From DQ towards DQG, one inequality at a time: triplet cyclopentane-1,3-diyl (C₅H₈), (6e, 6o)

The model geometry, chosen for the triplet, is C2v, with these bond lengths in Å: C1–C2, C2–C3 1.48; C1–C5, C3–C4 1.48; C4–C5 1.54; C1–H1, C3–H4 1.07; C2–H2, C2–H3 1.11; C4–H5, C4–H6, C5–H7, C5–H8 1.10. Angles: C3–C2–C1 104°, H2–C2–C1 112°, H1–C1–C2 124°, H7–C5–C1 111°. Dihedrals: H7–C5–C1–C2 121°, C3–C2–C1–C5 0°, H2–C2–C1–C5 about −121°, H1–C1–C2–C3 180°. H is the Coulomb Hamiltonian of 6 electrons in the 6 natural orbitals of a ³B₂ CASSCF/6-31G solution, with 16 inner orbitals (8 a₁, 1 a₂, 1 b₁, 6 b₂) kept full. This finite model is defined by its integrals in double precision, and its lower bounds say nothing about the continuum.

Orbitals (C2v labels; main atomic weights):
1 (a₁): σ(C2–H2, C2–H3); H2/H3 1s 44%, C2 2p 36%
2 (b₁): σ(C2–H2, C2–H3); C2 2p 55%, H2/H3 1s 39%
3 (a₂): nonbonding; C1/C3 2p 94%
4 (b₁): nonbonding; C1/C3 2p 85%, H2/H3 1s 10%
5 (b₁): σ*(C2–H2, C2–H3); H2/H3 1s 51%, C2 2p 44%
6 (a₁): σ*(C2–H2, C2–H3); H2/H3 1s 53%, C2 2s 23%

The determinant Φ with occupations |221100⟩ and unpaired spins up lies at −193.8271 hartree. E is H's lowest triplet eigenvalue, in millihartree (mEh) from there, and −E will be called the correlation energy. Starting from the DQ lower bound, how much does each short violated inequality of type G buy?

Energy bounds are rounded outwards (lower ones down, upper ones up). The gaps and percentages that follow come from the printed numbers.

⟨H⟩ is linear in the one- and two-electron density matrices (the moments), so its minimum under conditions that every state obeys is a lower bound, here certified in interval arithmetic. The minimizing moments are called the optimum. With annihilators a, occupations n = a†a and their total N, ⟨B†B⟩ ≥ 0 for any linear combination B of monomials aa (D), a†a† (Q) or a†a (G). With S_z = S = 1, the sum rules are ⟨X(N↑ − 4)⟩ = ⟨X(N↓ − 2)⟩ = ⟨XS₊⟩ = 0 for X = 1 or a†a.

Full CI (51 ³B₂ functions) gives a state Ψ with the leading weights |221100⟩ 0.978, |111111⟩ 0.0073, |201120⟩ 0.0045, |021102⟩ 0.0041, |201102⟩ 0.0013, |211110⟩ 0.0013 and occupations 1.981, 1.978, 1.000, 1.000, 0.021, 0.020. Ψ proves E ≤ −36.989 and is numerically exact, so a lower bound's gap to that is its own slack. DQ gives E ≥ −76.6, a gap of 107% of the correlation energy, and DQG gives E ≥ −38.317 (3.6%, in 0.1 s). Each step below finds a few monomials that expose a violation in the last optimum, imposes the condition on all their combinations (a small block of its matrix), and minimizes again. Progress is given as a share of the way from DQ to DQG. Moments are uncertified, and those of the DQ optimum include the occupations 1.962, 1.962, 0.999, 1.000, 0.039, 0.038.

Step 1. The optimum violates G on orbitals 1, 2 [σ(C2–H2, C2–H3)] and 5, 6 [σ*(C2–H2, C2–H3)]. Take B₁ = a†₆↓a₁↓, B₂ = a†₅↓a₂↓ and B₃ = a†₂↑a₅↑.
rounded mean of | Ψ | DQ
B₁†B₁ = n₁↓(1−n₆↓) = n₁↓ − n₁↓n₆↓ | 0.987 | 0.979
B₂†B₂ = n₂↓(1−n₅↓) = n₂↓ − n₂↓n₅↓ | 0.986 | 0.977
B₃†B₃ = (1−n₂↑)n₅↑ = n₅↑ − n₂↑n₅↑ | 0.008 | 0.016
B₁†B₂ = a†₁↓a₆↓a†₅↓a₂↓ = −a†₁↓a†₅↓a₆↓a₂↓ | −0.007 | 0.000
B₁†B₃ = a†₁↓a₆↓a†₂↑a₅↑ = −a†₁↓a†₂↑a₆↓a₅↑ | 0.047 | 0.137
B₂†B₃ = a†₂↓a₅↓a†₂↑a₅↑ = a†₂↑a†₂↓a₅↓a₅↑ | −0.067 | −0.134
For B = B₁ − B₂ − 5B₃, the last column gives ⟨B†B⟩ = 0.979 + 0.977 + 25×0.016 − 2×0.000 − 10×0.137 − 10×0.134 = −0.354, against 1.047 in Ψ. Then E ≥ −70.5, up by 6.1, and 16% of the way.

Step 2. The optimum violates G on orbitals 1, 2 [σ(C2–H2, C2–H3)] and 5, 6 [σ*(C2–H2, C2–H3)]. Take B₁ = a†₆↑a₁↑, B₂ = a†₂↑a₅↑ and B₃ = a†₂↓a₅↓.
rounded mean of | Ψ | after step 1
B₁†B₁ = n₁↑(1−n₆↑) = n₁↑ − n₁↑n₆↑ | 0.988 | 0.981
B₂†B₂ = (1−n₂↑)n₅↑ = n₅↑ − n₂↑n₅↑ | 0.008 | 0.019
B₃†B₃ = (1−n₂↓)n₅↓ = n₅↓ − n₂↓n₅↓ | 0.008 | 0.016
B₁†B₂ = a†₁↑a₆↑a†₂↑a₅↑ = −a†₁↑a†₂↑a₆↑a₅↑ | 0.012 | 0.123
B₁†B₃ = a†₁↑a₆↑a†₂↓a₅↓ = −a†₁↑a†₂↓a₆↑a₅↓ | 0.048 | 0.125
B₂†B₃ = a†₅↑a₂↑a†₂↓a₅↓ = −a†₂↓a†₅↑a₅↓a₂↑ | 0.001 | −0.004
For B = B₁ − 3B₂ − 3B₃, the last column gives ⟨B†B⟩ = 0.981 + 9×0.019 + 9×0.016 − 6×0.123 − 6×0.125 − 18×0.004 = −0.264, against 0.790 in Ψ. Then E ≥ −67.0, up by 3.5, and 25% of the way.

Step 3. The optimum violates G on orbitals 1, 2 [σ(C2–H2, C2–H3)] and 5, 6 [σ*(C2–H2, C2–H3)]. Take B₁ = a†₆↑a₁↑, B₂ = a†₅↓a₂↓ and B₃ = a†₁↓a₆↓.
rounded mean of | Ψ | after step 2
B₁†B₁ = n₁↑(1−n₆↑) = n₁↑ − n₁↑n₆↑ | 0.988 | 0.981
B₂†B₂ = n₂↓(1−n₅↓) = n₂↓ − n₂↓n₅↓ | 0.986 | 0.980
B₃†B₃ = (1−n₁↓)n₆↓ = n₆↓ − n₁↓n₆↓ | 0.007 | 0.014
B₁†B₂ = a†₁↑a₆↑a†₅↓a₂↓ = −a†₁↑a†₅↓a₆↑a₂↓ | −0.001 | 0.000
B₁†B₃ = a†₁↑a₆↑a†₁↓a₆↓ = a†₁↑a†₁↓a₆↓a₆↑ | −0.064 | −0.120
B₂†B₃ = a†₂↓a₅↓a†₁↓a₆↓ = −a†₁↓a†₂↓a₆↓a₅↓ | 0.012 | 0.116
For B = B₁ − B₂ + 6B₃, the last column gives ⟨B†B⟩ = 0.981 + 0.980 + 36×0.014 − 2×0.000 − 12×0.120 − 12×0.116 = −0.367, against 1.316 in Ψ. Then E ≥ −64.1, up by 2.9, and 33% of the way.

Step 4. The optimum violates G on orbitals 1, 2 [σ(C2–H2, C2–H3)]. Take B₁ = a†₂↑a₁↓ and B₂ = a†₁↑a₂↓.
rounded mean of | Ψ | after step 3
B₁†B₁ = n₁↓(1−n₂↑) = n₁↓ − n₁↓n₂↑ | 0.006 | 0.004
B₂†B₂ = (1−n₁↑)n₂↓ = n₂↓ − n₁↑n₂↓ | 0.005 | −0.002
B₁†B₂ = a†₁↓a₂↑a†₁↑a₂↓ = −a†₁↑a†₁↓a₂↓a₂↑ | −0.004 | −0.009
The last column's −0.002 for B₂ is already impossible, and the cross term makes it worse. For B = B₁ + B₂, ⟨B†B⟩ = 0.004 − 0.002 − 2×0.009 = −0.016, against 0.003 in Ψ. Then E ≥ −63.3, up by 0.8, and 35% of the way.

Step 5. The optimum violates G on orbitals 1, 2 [σ(C2–H2, C2–H3)] and 5, 6 [σ*(C2–H2, C2–H3)]. Take B₁ = a†₆↓a₁↓, B₂ = a†₅↑a₂↑ and B₃ = a†₁↑a₆↑.
rounded mean of | Ψ | after step 4
B₁†B₁ = n₁↓(1−n₆↓) = n₁↓ − n₁↓n₆↓ | 0.987 | 0.981
B₂†B₂ = n₂↑(1−n₅↑) = n₂↑ − n₂↑n₅↑ | 0.986 | 0.979
B₃†B₃ = (1−n₁↑)n₆↑ = n₆↑ − n₁↑n₆↑ | 0.007 | 0.012
B₁†B₂ = a†₁↓a₆↓a†₅↑a₂↑ = −a†₁↓a†₅↑a₆↓a₂↑ | −0.001 | −0.001
B₁†B₃ = a†₁↓a₆↓a†₁↑a₆↑ = a†₁↑a†₁↓a₆↓a₆↑ | −0.064 | −0.106
B₂†B₃ = a†₂↑a₅↑a†₁↑a₆↑ = −a†₁↑a†₂↑a₆↑a₅↑ | 0.012 | 0.100
For B = B₁ − B₂ + 7B₃, the last column gives ⟨B†B⟩ = 0.981 + 0.979 + 49×0.012 + 2×0.001 − 14×0.106 − 14×0.100 = −0.334, against 1.254 in Ψ. Then E ≥ −62.1, up by 1.2, and 38% of the way.

Step 6. The optimum violates G on orbitals 5, 6 [σ*(C2–H2, C2–H3)]. Take B₁ = a†₅↑a₆↓ and B₂ = a†₆↑a₅↓.
rounded mean of | Ψ | after step 5
B₁†B₁ = (1−n₅↑)n₆↓ = n₆↓ − n₅↑n₆↓ | 0.006 | 0.003
B₂†B₂ = n₅↓(1−n₆↑) = n₅↓ − n₅↓n₆↑ | 0.006 | 0.000
B₁†B₂ = a†₆↓a₅↑a†₆↑a₅↓ = −a†₆↑a†₆↓a₅↓a₅↑ | −0.004 | −0.008
In the last column B₂ has a mean square of about zero, which by Cauchy–Schwarz leaves no room for such a cross term. For B = B₁ + B₂, ⟨B†B⟩ = 0.003 + 0.000 − 2×0.008 = −0.013, against 0.004 in Ψ. Then E ≥ −61.3, up by 0.8, and 40% of the way.

Step 7. The optimum violates G on orbitals 1, 2 [σ(C2–H2, C2–H3)] and 4 [nonbonding]. Take B₁ = a†₁↑a₂↓ and B₂ = a†₄↑a₁↓.
rounded mean of | Ψ | after step 6
B₁†B₁ = (1−n₁↑)n₂↓ = n₂↓ − n₁↑n₂↓ | 0.005 | 0.002
B₂†B₂ = n₁↓(1−n₄↑) = n₁↓ − n₁↓n₄↑ | 0.001 | 0.000
B₁†B₂ = a†₂↓a₁↑a†₄↑a₁↓ = a†₂↓a†₄↑a₁↓a₁↑ | 0.002 | 0.006
In the last column B₂ has a mean square of about zero, which by Cauchy–Schwarz leaves no room for such a cross term. For B = B₁ − B₂, ⟨B†B⟩ = 0.002 + 0.000 − 2×0.006 = −0.010, against 0.002 in Ψ. Then E ≥ −61.0, up by 0.3, and 41% of the way.

Step 8. The optimum violates G on orbitals 3 [nonbonding] and 6 [σ*(C2–H2, C2–H3)]. For B = a†₃↑a₆↓, B†B = (1−n₃↑)n₆↓ = n₆↓ − n₃↑n₆↓ has the rounded mean 0.000 in Ψ, but −0.004 in that optimum. Then E ≥ −60.9, up by 0.1, and 41% of the way.

Step 9. The optimum violates G on orbitals 5, 6 [σ*(C2–H2, C2–H3)]. Take B₁ = a†₆↑a₆↓ and B₂ = a†₅↑a₅↓.
rounded mean of | Ψ | after step 8
B₁†B₁ = (1−n₆↑)n₆↓ = n₆↓ − n₆↑n₆↓ | 0.004 | 0.004
B₂†B₂ = (1−n₅↑)n₅↓ = n₅↓ − n₅↑n₅↓ | 0.004 | 0.001
B₁†B₂ = a†₆↓a₆↑a†₅↑a₅↓ = a†₅↑a†₆↓a₆↑a₅↓ | −0.004 | −0.007
In the last column the cross term's size exceeds the Cauchy–Schwarz limit √(0.004×0.001) = 0.002. For B = B₁ + B₂, ⟨B†B⟩ = 0.004 + 0.001 − 2×0.007 = −0.009, against 0.000 in Ψ. Then E ≥ −60.4, up by 0.5, and 42% of the way.

Step 10. The optimum violates G on orbitals 2 [σ(C2–H2, C2–H3)], 4 [nonbonding] and 6 [σ*(C2–H2, C2–H3)]. Take B₁ = a†₂↑a₆↓ and B₂ = a†₄↑a₆↓.
rounded mean of | Ψ | after step 9
B₁†B₁ = (1−n₂↑)n₆↓ = n₆↓ − n₂↑n₆↓ | 0.0036 | 0.0101
B₂†B₂ = (1−n₄↑)n₆↓ = n₆↓ − n₄↑n₆↓ | 0.0006 | −0.0003
B₁†B₂ = −n₆↓a†₄↑a₂↑ | −0.0014 | −0.0074
The last column's −0.0003 for B₂ is already impossible, and the cross term makes it worse. For B = B₁ + B₂, ⟨B†B⟩ = 0.0101 − 0.0003 − 2×0.0074 = −0.0050, against 0.0014 in Ψ. Then E ≥ −60.3, up by 0.1, and 43% of the way.

Some later steps, taken in the same way:
step | type | the block's lowest eigenvalue | E ≥ | of the way | gap over −E
15 | G | −0.0029 | −59.5 | 45% | 61%
20 | G | −0.0022 | −58.7 | 47% | 59%
30 | G | −0.0016 | −57.8 | 49% | 56%
40 | G | −0.0012 | −57.2 | 51% | 55%

At step 10, withdrawing the block of step 1, 2, 3, 4, 5, 6, 7, 8, 9 or 10 would cost 3.9, 0.7, 2.4, 0.1, 2.0, 1.3, 0.3, 0.2, 0.5 or 0.1 mEh. After step 40, the whole matrix still has an eigenvalue of −0.048 in G.